Exactly solvable pieces for the SU(3) Heisenberg model on a modulated square lattice, J = (2/3, 1, 1/2, 1)

SU(3) spins, each with three colours, sit on an infinite square lattice with a periodic pattern of couplings. Its 2D cell has four sites (A1 to A4), and A2(−1,0) is A2 shifted by (−1,0) cells. Each cell's eight bonds form four symmetry classes:
class 1, J₁ = 2/3: A1–A2, A3–A4 (making dimers)
class 2, J₂ = 1: A1–A2(−1,0), A3–A4(1,0) (making dimers)
class 3, J₃ = 1/2: A1–A3(−1,−1), A2–A4(0,−1) (making dimers)
class 4, J₄ = 1: A1–A4, A2–A3 (making dimers)
H = Σ J Pᵢⱼ counts each bond once, and Pᵢⱼ swaps two sites' colours. Bound the ground-state energy per site, e.

Decimal bounds are rounded outwards (lower ones down, upper ones up). Gaps and percentages come from the printed numbers.

Let pₖ be the mean of ⟨P⟩ over class k. The classes have 1/2, 1/2, 1/2 and 1/2 bonds per site, so e = (1/3)p₁ + (1/2)p₂ + (1/4)p₃ + (1/2)p₄. An operator inequality on a small piece, averaged over its symmetry copies, constrains p₁, p₂, p₃ and p₄ in any state. Minimizing e under such constraints gives a lower bound. A piece's sites are numbered as listed. The sum C of all swaps within a set equals Σ (column − row) over the boxes of its Young diagram, which has at most three rows, and subsets' diagrams combine by the Littlewood–Richardson rule. Diagrams are given by row lengths, in the order of the C terms.

Single bonds allow −1 ≤ p₁, p₂, p₃, p₄ ≤ 1, so e ≥ −19/12, with the optimum p = (−1, −1, −1, −1).

Stars.
(a) On the three-arm star {A1, A2, A4, A2(−1,0)}, P₁₂+P₁₃+P₁₄ = C(1…4) − C(2…4) has minimum −2, at [2,1,1] [2,1] (C = −2, 0), and next −1, at [3,1] [3] (C = 2, 3). Its bonds 1–2 (class 1), 1–4 (class 2) and 1–3 (class 4) give p₁ + p₂ + p₄ ≥ −2, which the last optimum's −3 violates.
(b) The three-arm star {A1, A4, A2(−1,0), A3(−1,−1)} has the levels of (a). Its bonds 1–3 (class 2), 1–4 (class 3) and 1–2 (class 4) give p₂ + p₃ + p₄ ≥ −2, which the last optimum's −3 violates.
(c) On the four-arm star {A1, A2, A4, A2(−1,0), A3(−1,−1)}, P₁₂+P₁₃+P₁₄+P₁₅ = C(1…5) − C(2…5) has minimum −2, at [2,2,1] [2,2] (C = −2, 0) and [3,1,1] [3,1] (C = 0, 2), and next −1, at [4,1] [4] (C = 5, 6). Its bonds 1–2 (class 1), 1–4 (class 2), 1–5 (class 3) and 1–3 (class 4) give p₁ + p₂ + p₃ + p₄ ≥ −2, which the last optimum's −4 violates.
By (a), (b) and (c), e = (1/4)(p₁ + p₂ + p₄) + (1/6)(p₂ + p₃ + p₄) + (1/12)(p₁ + p₂ + p₃ + p₄) ≥ −1/2 − 1/3 − 1/6 = −1, now at p = (0, −1, 0, −1).

Complete multipartite pieces.
(d) On the square {A1, A3(−1,0), A4, A2(−1,0)} (opposite corners first), P₁₃+P₁₄+P₂₃+P₂₄ = C(1…4) − C(3,4) − C(1,2) has minimum −2, at [2,1,1] [2] [1,1] (C = −2, 1, −1) and [2,2] [2] [2] (C = 0, 1, 1), up to swapping like groups of sites, and next 0, for example at [2,1,1] [1,1] [1,1] (C = −2, −1, −1). Its bonds 1–4, 2–3 (class 2) and 1–3, 2–4 (class 4) give 2p₂ + 2p₄ ≥ −2, which the last optimum's −4 violates.
By (a), (c) and (d), e = (1/12)(p₁ + p₂ + p₄) + (1/4)(p₁ + p₂ + p₃ + p₄) + (1/12)(2p₂ + 2p₄) ≥ −1/6 − 1/2 − 1/6 = −5/6, now at p = (−1, −1, 0, 0).

Trial states give upper bounds.
A group of n sites, antisymmetrized in n colours, has P = −1 inside. Between groups of n and m sites with s colours in common, ⟨P⟩ = s/(nm).
Colour {A1, A4} with 1,2 and {A2, A3} with 1,3, and repeat in every cell. Then p₁ = 1/4, p₂ = 1/4, p₃ = 1/4 and p₄ = −1, so e ≤ −11/48 < −0.2291.
Colour {A1, A2, A3} with 1,2,3, {A4, A2(−1,0), A3(−1,0)} with 1,2,3 and {A1(0,1), A4(0,1)} with 1,2, and repeat by (1,1) and (1,−1). Then p₁ = (−1 + 3 × 1/3)/4 = 0, p₂ = (−1 + 3 × 1/3)/4 = 0, p₃ = 1/3 and p₄ = (3 × (−1) + 1/3)/4 = −2/3, so e ≤ −1/4 = −0.25.
Random colours have e = 19/36, and the second state gains 7/9 on that.

Each row keeps the pieces above it, except in the last column. Gaps run from the exact fractions above to the −1/4 of the second state, relative to that gain.
pieces added | inequalities kept for these pieces (the strongest for each left side) | e ≥ | gap | e ≥ from these and single bonds
single bonds | 8 | −1.5834 | 171% | −1.5834
stars | 11 | −1.0000 | 96% | −1.0000
complete multipartite pieces | 3 | −0.8334 | 75% | −0.8334
The last column also rests on:
  2p₁ + 2p₄ ≥ −2, from equal weights on the square {A1, A3, A2, A4} (opposite corners first)
  p₁ + p₂ + 2p₃ ≥ −2, from equal weights on the square {A1, A4(0,−1), A2, A3(−1,−1)} (opposite corners first)
  for complete multipartite pieces, e = (1/12)p₂ + (5/48)(2p₁ + 2p₄) + (7/48)(2p₂ + 2p₄) + (1/8)(p₁ + p₂ + 2p₃) ≥ −1/12 − 5/24 − 7/24 − 1/4 = −5/6
Of the inequalities kept in all rows together, eight aren't printed above, as no bound in the table needs them.

So −0.8334 ≤ e ≤ −0.2500. The second state leaves slack 4/3 in (a), 5/3 in (c) and 2/3 in (d). Multiplied by 1/12, 1/4 and 1/12, that is 19%, 71% and 10% of the gap of 7/12.

With unweighted pieces alone, the bound depends on the number of colours as follows:
colours | inequalities that decide | e ≥
2 | p₁ + p₂ + p₄ ≥ −1 (three-arm star); p₂ + p₃ + p₄ ≥ −1 (three-arm star); p₁ + p₂ + p₃ + p₄ ≥ −1 (four-arm star) | −1/2
3 | p₁ + p₂ + p₄ ≥ −2 (three-arm star); p₁ + p₂ + p₃ + p₄ ≥ −2 (four-arm star); 2p₂ + 2p₄ ≥ −2 (square) | −5/6
4 | p₁ ≥ −1 (bond); p₂ ≥ −1 (bond); p₄ ≥ −1 (bond); p₁ + p₂ + p₃ + p₄ ≥ −3 (four-arm star) | −4/3
5, 6 or 8 | p₁ ≥ −1 (bond); p₂ ≥ −1 (bond); p₃ ≥ −1 (bond); p₄ ≥ −1 (bond) | −19/12